Weighted clusters for the transverse-field Ising ferromagnet on a six-coordinated trigonal net, J = (−1, −1), h = 4

Spins 1/2 with Pauli matrices X, Y, Z sit on an infinite six-coordinated trigonal net. Its 3D cell has six sites (A1 to A6), and A2(1,1,0) is A2 shifted by (1,1,0) cells. Each cell's 18 bonds form two symmetry classes:
class 1, J₁ = −1: A1–A2, A1–A2(1,1,0), A1–A3, A1–A3(1,0,0), A2–A3, A2–A3(0,−1,0), A4–A5, A4–A5(0,−1,0), A4–A6, A4–A6(−1,−1,0), A5–A6, A5–A6(−1,0,0) (making sheets)
class 2, J₂ = −1: A1–A6(1,0,0), A1–A6(0,−1,1), A2–A4, A2–A4(0,0,1), A3–A5(1,1,0), A3–A5(1,0,1) (making chains)
H = Σ J ZᵢZⱼ − h Σ Xᵢ counts each bond once, with h = 4. Bound the ground-state energy per site, e.

Bounds are rounded outwards (lower ones down, upper ones up). Unless stated otherwise, gaps and percentages come from the printed numbers.

Let z₁, z₂ be the means of ⟨ZZ⟩ over each class and x that of ⟨X⟩ over the sites. Then e = −2z₁ − z₂ − 4x. A site's X term anticommutes with its half of its bonds, of norm 3. Their squares add, so e ≥ −√(4² + 3²) ≥ −5.0000.

Any state bounds e from above. These repeat a unit along the given cell vectors, perhaps with commuting or disjoint gates on top, so that interval arithmetic can evaluate them on the infinite lattice.
optimized unit | repeated by | e ≤
six unentangled spins | (1,0,0) (0,1,0) (0,0,1) | −4.3333
six spins with 18 commuting gates exp(−iθSᶻSᶻ), one a bond, in local axes | (1,0,0) (0,1,0) (0,0,1) | −4.3645
one 12-site cluster | (1,2,0) (1,0,0) (0,1,−1) | −4.3485
one 12-site cluster joined by three 4-site gates | (1,2,0) (1,0,0) (0,1,−1) | −4.3593

For Anderson's cluster bound, spread one cell's total couplings, −12 for z₁, −6 for z₂ and −24 for x, over the matching terms in a cluster, to make an operator W. Averaged over its symmetry copies, ⟨W⟩ = 6e in the ground state, so e ≥ λ/6 for its lowest eigenvalue λ. The weights can be tuned, and other terms added with weights that cancel over equivalent places, since neither changes that average. These are six of 48 clusters tried with tuned weights, each the best trade-off of bound and simplicity in its size range, except IV, picked as a weaker contrast:
I, a class-1 bond with three of its nine neighbours: A1, A2, A3, A3(0,−1,0), A4(0,0,1)
II, A1 with its six neighbours: A1, A2, A3(1,0,0), A3, A2(1,1,0), A6(1,0,0), A6(0,−1,1)
III, A1 with its six neighbours and two further sites: A1, A2, A3(1,0,0), A3, A2(1,1,0), A6(1,0,0), A6(0,−1,1), A4(1,1,0), A5(1,0,1)
IV, a class-1 triangle with three of its twelve neighbours and three further sites: A1, A2, A3, A1(−1,0,0), A3(0,−1,0), A2(1,1,0), A6, A5(1,0,0), A4(1,1,0)
V, A1 with its six neighbours and four further sites: A1, A2, A3(1,0,0), A3, A2(1,1,0), A6(1,0,0), A6(0,−1,1), A4(1,1,0), A5(1,0,1), A2(1,0,0), A3(0,−1,0)
VI, A1 with its six neighbours and six further sites: A1, A2, A3(1,0,0), A3, A2(1,1,0), A6(1,0,0), A6(0,−1,1), A5(1,0,0), A4(1,0,1), A4(1,1,0), A5(1,0,1), A5(1,1,0), A4(1,1,1)

The table has certified lower bounds on e, with the number of free weights in brackets. The gap is from a row's best bound to the best trial state's energy, relative to that energy's magnitude, 4.3645.
cluster | sites | bonds by class | equal weights | tuned weights | added pair terms | added three-site terms | gap | seconds
I | 5 | 4+1 | −4.7222 | −4.5450 (7) | −4.5444 (13) | −4.5443 (19) | 4.1% | 0.1
II | 7 | 6+2 | −4.6602 | −4.4607 (5) | −4.4603 (9) | −4.4602 (13) | 2.2% | 0.3
III | 9 | 6+4 | −4.7260 | −4.4409 (7) | −4.4291 (25) | −4.4289 (57) | 1.5% | 5
IV | 9 | 9+3 | −4.5316 | −4.5121 (4) | −4.4946 (11) | −4.4940 (37) | 3.0% | 1
V | 11 | 8+4 | −4.6923 | −4.4291 (9) | −4.4110 (47) | not run | 1.1% | 9
VI | 13 | 12+6 | −4.5398 | −4.4202 (13) | −4.4021 (72) | not run | 0.86% | 64
On VI, tuned weights close 68% of the gap from −4.5398 and added pair terms 10%. The 7 sites of II beat the 9 of IV by 0.0338.

Number the sites of V from 1 to 11. Each row's terms share its weight evenly.
for | terms | equal weight | mean in a ground state of that W | tuned weight
z₁ | 1–2, 1–3 | −3 | 0.661 | −5.1
z₁ | 1–4, 1–5 | −3 | 0.661 | −5.3
z₁ | 2–4, 3–5 | −3 | 0.606 | −0.7
z₁ | 2–11, 3–10 | −3 | 0.419 | −0.9
z₂ | 1–6, 1–7 | −3 | 0.470 | −5
z₂ | 4–9, 5–8 | −3 | 0.419 | −1
x | 1 | −24/11 | 0.471 | −11.9
x | 2, 3 | −48/11 | 0.662 | −4.2
x | 4, 5 | −48/11 | 0.662 | −4.4
x | 6, 7 | −48/11 | 0.873 | −2.8
x | 8, 9 | −48/11 | 0.897 | −0.4
x | 10, 11 | −48/11 | 0.897 | −0.3
Equal weights let x be 0.471 on site 1 but 0.897 on the equivalent site 8. Tuning gives these two terms the weights −12 and −0.20, and both means become 0.771 in a mixture of the tuned W's lowest states. With these rounded weights, interval Cholesky factorization proves W ≥ −26.5768, so e ≥ −4.4295. The table's −4.4291 comes from a separate certificate, with the weights tuned to seven decimals.

That optimum still tells apart operators that the lattice makes equivalent. Added terms equalize the sets (a), (b) and (c) in turn, each the best of up to four tried, using nine of the 38 further free weights.
set | added terms | mean just before its turn | weight
(a) | Z₁Z₈, Z₁Z₉ | 0.366 | −4.28
(a) | Z₂Z₇, Z₃Z₆ | 0.434 | 2.76
(a) | Z₄Z₈, Z₅Z₉ | 0.393 | 1.58
(a) | Z₆Z₁₀, Z₇Z₁₁ | 0.403 | −0.06
(b) | Z₁Z₁₀, Z₁Z₁₁ | 0.375 | −0.71
(b) | Z₄Z₅ | 0.431 | 0.27
(b) | Z₆Z₈, Z₇Z₉ | 0.431 | 0.27
(b) | Z₁₀Z₁₁ | 0.489 | 0.17
(c) | Y₁Y₈, Y₁Y₉ | −0.026 | −1.9
(c) | Y₂Y₇, Y₃Y₆ | 0.002 | 1.31
(c) | Y₄Y₈, Y₅Y₉ | −0.014 | 0.66
(c) | Y₆Y₁₀, Y₇Y₁₁ | −0.015 | −0.07
The twelve earlier weights are now −6.09, −5.71, −0.11, −0.09, −6.03, 0.03, −17.08, −1.97, −1.99, −1.58, −1.37, −0.01. With this rounding, W ≥ −26.4870, so e ≥ −4.4145, a gain of 0.015. With unrounded weights, the three steps bring 41%, 33% and 26% of the gain. The table's −4.4110 comes from a separate certificate, with all 47 free weights tuned to seven decimals.

The best lower bound is the table's entry for VI with added pair terms, whose certificate isn't printed. So −4.4021 ≤ e ≤ −4.3645, which is 0.0312 to 0.0688 below the unentangled state's −4.3333. Quantum Monte Carlo on 864 sites at temperature 1/10 gives an uncertified −4.3676 ± 0.0012, 92% of the way from the lower bound to the upper.
uncertified mean | optimum of cluster VI | best trial state | difference × coefficient in e
z₁ | 0.4630 | 0.5234 | −0.1208
z₂ | 0.4517 | 0.5216 | −0.0699
x | 0.7561 | 0.6990 | 0.2284
The last column adds up to 0.0377, which differs from cluster VI's gap of 0.0376 owing to rounding.

Retuning cluster V, without added terms, at other values of h gives these bounds, beside its uncertified means:
h | e ≥ | z₁ | z₂ | x
1 | −3.0836 | 0.97 | 0.97 | 0.17
2 | −3.3370 | 0.88 | 0.89 | 0.34
3 | −3.7728 | 0.72 | 0.72 | 0.54
5 | −5.2747 | 0.26 | 0.27 | 0.90
6 | −6.2010 | 0.17 | 0.18 | 0.95
8 | −8.1311 | 0.10 | 0.11 | 0.98
Used as a trial state at another h, the original ground state has energy e + (−x)(h − 4), which can't be below that row's bound. Since e ≤ −4.3645, h = 5 gives x ≤ (−5.2747 + 4.3645)/(−1) ≤ 0.911 and h = 3 gives x ≥ (−3.7728 + 4.3645)/1 ≥ 0.591.